Ising triangular-lattice fragment of four spins with a mode that reaches two spins

With Pauli matrices X, Y, Z, and no cut-off on the quanta, whose energy is the unit,
H = h + a†a + gV(a + a†), g = 0.5,
h = 0.5(X₁ + X₂ + X₃ + X₄) + Z₁Z₂ + Z₂Z₃ + Z₂Z₄ + Z₃Z₄,
V = Z₁ + Z₂.
Enclose the lowest energy E.

Bounds are rounded outwards (lower ones down, upper ones up). Gaps come from the printed numbers.

h has the lowest level −3.09884. With |A|² = A†A, dropping |a + gV|² leaves h − 0.25V² ≥ −3.279, where
V² = 2 + 2Z₁Z₂.
The bound ignores the commutators
C = [h, V] = −i(Y₁ + Y₂),
D = [V, C] = −2(X₁ + X₂),
C†C = 2 + 2Y₁Y₂.

Eigenstates have ⟨[H, Va]⟩ = ⟨(C − V)a − gV²⟩ = 0. Adding cg times this and its adjoint turns the square into |a + g(1 − c)V − gcC|², and leaves h − g²[(1 + c²)V² − c(1 − c)D + c²C†C]. Its lowest level, a lower bound on E for any c, is at least −3.217 at c = 0.1, −3.200 at 0.15, −3.192 at 0.2, −3.192 at 0.25 and −3.201 at 0.3 (near the best of eleven values tried, 6 ms in all). For c = 0.2 the operator is
h − 0.26V² + 0.04D − 0.01C†C = −0.54 + 0.42(X₁ + X₂) + 0.5(X₃ + X₄) − 0.02Y₁Y₂ + 0.48Z₁Z₂ + Z₂Z₃ + Z₂Z₄ + Z₃Z₄.

The adiabatic bound works with the coordinate q = (a + a†)/2 instead. The zero-point energy of an oscillator of frequency κ gives a†a ≥ (1 − κ²)q² − (1 − κ)/2, and what is left can be minimized at each q. The lowest level of h + qV is concave in q, so it lies above its chords, and its slope is at most 2 in size. At q = 0, ±0.2, …, ±1.2 it is at least −3.099, −3.108, −3.137, −3.192, −3.287, −3.438, −3.656. With κ = 0.65 the worst piece is −3.099 − 0.045q + 0.5775q² − 0.175, at q ≈ 0.039, so E ≥ −3.275. A finer and wider grid gives −3.249 at κ = 0.7, and a coherent state at q = 0 gives E ≤ −3.098.

Ritz gives −3.1392 with 1 quantum, −3.1469 with 2 and −3.148642 with 4. From below, E ≥ x if every 16×16 pivot Fₙ = h + n − x − (n + 1)g²VFₙ₊₁⁻¹V is positive, where a completed square shows Fₙ ≥ n/2 for large n. With that and Ritz at 16 quanta, E is in [−3.1486838, −3.1486837] (20 ms). Relative to the shift from h's level (≈ 0.0498) the gaps are 262% (square), 87% (commutator) and 201% (adiabatic).

uncertified means | h | V² | D | C†C
lowest level at c = 0 | −3.03 | 1.01 | 3.19 | 2.74
at c = 0.2 | −3.06 | 0.88 | 3.02 | 2.83
Ritz state, with ⟨a†a⟩ ≈ 0.029 | −3.04 | 0.71 | 2.63 | 3.01

As g varies, with the lower bounds on the left:
g | square | commutator (c) | adiabatic (κ) | E | coherent state
0.125 | −3.107 | −3.103 (0.2) | −3.107 (0.985) | [−3.102, −3.101] | −3.098
0.25 | −3.133 | −3.117 (0.2) | −3.130 (0.94) | [−3.109, −3.108] | −3.098
0.375 | −3.184 | −3.143 (0.2) | −3.174 (0.85) | [−3.123, −3.122] | −3.098
0.5 | −3.279 | −3.192 (0.2) | −3.249 (0.7) | [−3.149, −3.148] | −3.098
0.75 | −3.780 | −3.551 (0.25) | −3.656 (0.1) | [−3.369, −3.368] | −3.184
1 | −5.099 | −4.954 (0.15) | −5.323 (0.05) | [−4.847, −4.846] | −4.836